The spin of three strongly repelling electrons on a tetrahedron

The four sites have one orbital each, and the six bonds are 1–2–3–4, 1–3, 1–4 and 2–4. The Hamiltonian is H = −t Σ hᵢⱼ + U Σ nᵢ↑nᵢ↓, where hᵢⱼ = Σσ (c†ᵢσ cⱼσ + h.c.) hops along a bond. Here t = −1, so energies are in units of |t|.

This finite Hubbard model holds three electrons, and E(S) is its lowest energy with total spin S. Which spin does the ground state have at large U, and from which U on can that be proved?

Each U that suffices for the proof is rounded up (after a tiny safety margin that can shift even round values).

The one-electron levels are −1 (three times) and 3. The fully polarized state fills the lowest three, for an energy of −3.0000 at any U. There is one hole, and the product of the matrix elements −t is positive around every loop, so Nagaoka's theorem puts that state among the lowest at U = ∞. Let T be the hopping, P project on states with no doubly occupied site, and Q = 1 − P. At U = ∞ only PTP is left.

S | multiplets in P | in Q | lowest of T | lowest of PTP
1/2 | 8 | 12 | −3.0000 | −2.0000
3/2 | 4 | 0 | −3.0000 | −3.0000

The quartet wins at U = ∞, and since that state feels no repulsion, its energy E* ≈ −3.0000 is an upper bound at every U. For another spin, let γ be the height of PTP above E*, and κ the depth of T below E*, so that Q(H − E*)Q ≥ U − κ. With B = QTP, the Schur complement shows that this spin lies above E* once U > κ + ‖B(PTP − E*)⁻¹B†‖, and more crudely once U > κ + ‖B‖²/γ. For S = 1/2 the crude value is about 0.0000 + 11.00/1.0000. Keeping all of QHQ gives the exact U at which the spin passes E*. Each value is rounded up and verified (<0.01 s in all), and covers every larger U.

S | κ | γ | ‖B‖² | U that suffices: crude | with the resolvent | with all of QHQ
1/2 | 0.0000 | 1.0000 | 11.00 | 11.1 | 3.01 | 0.01

So the ground state is a quartet for every U ≥ 0.01. The three electrons all fit in the lowest, degenerate level, so κ = 0 and reversing a spin can gain no hopping energy. Each other spin starts at or above E* and is concave in U, so it lies above E* for every U > 0. This is flat-band ferromagnetism. Uncertified values of E(S) − E*, for the spins that depend on U, are:

U | S = 1/2
0.5 | 0.114
1 | 0.209
2 | 0.354
5 | 0.595
10 | 0.755

Other electron numbers N < 4 go the same way. Near ties at U = ∞ are left undecided.

N | E*
2 | −2.000 (S = 0 or 1, within 0.01)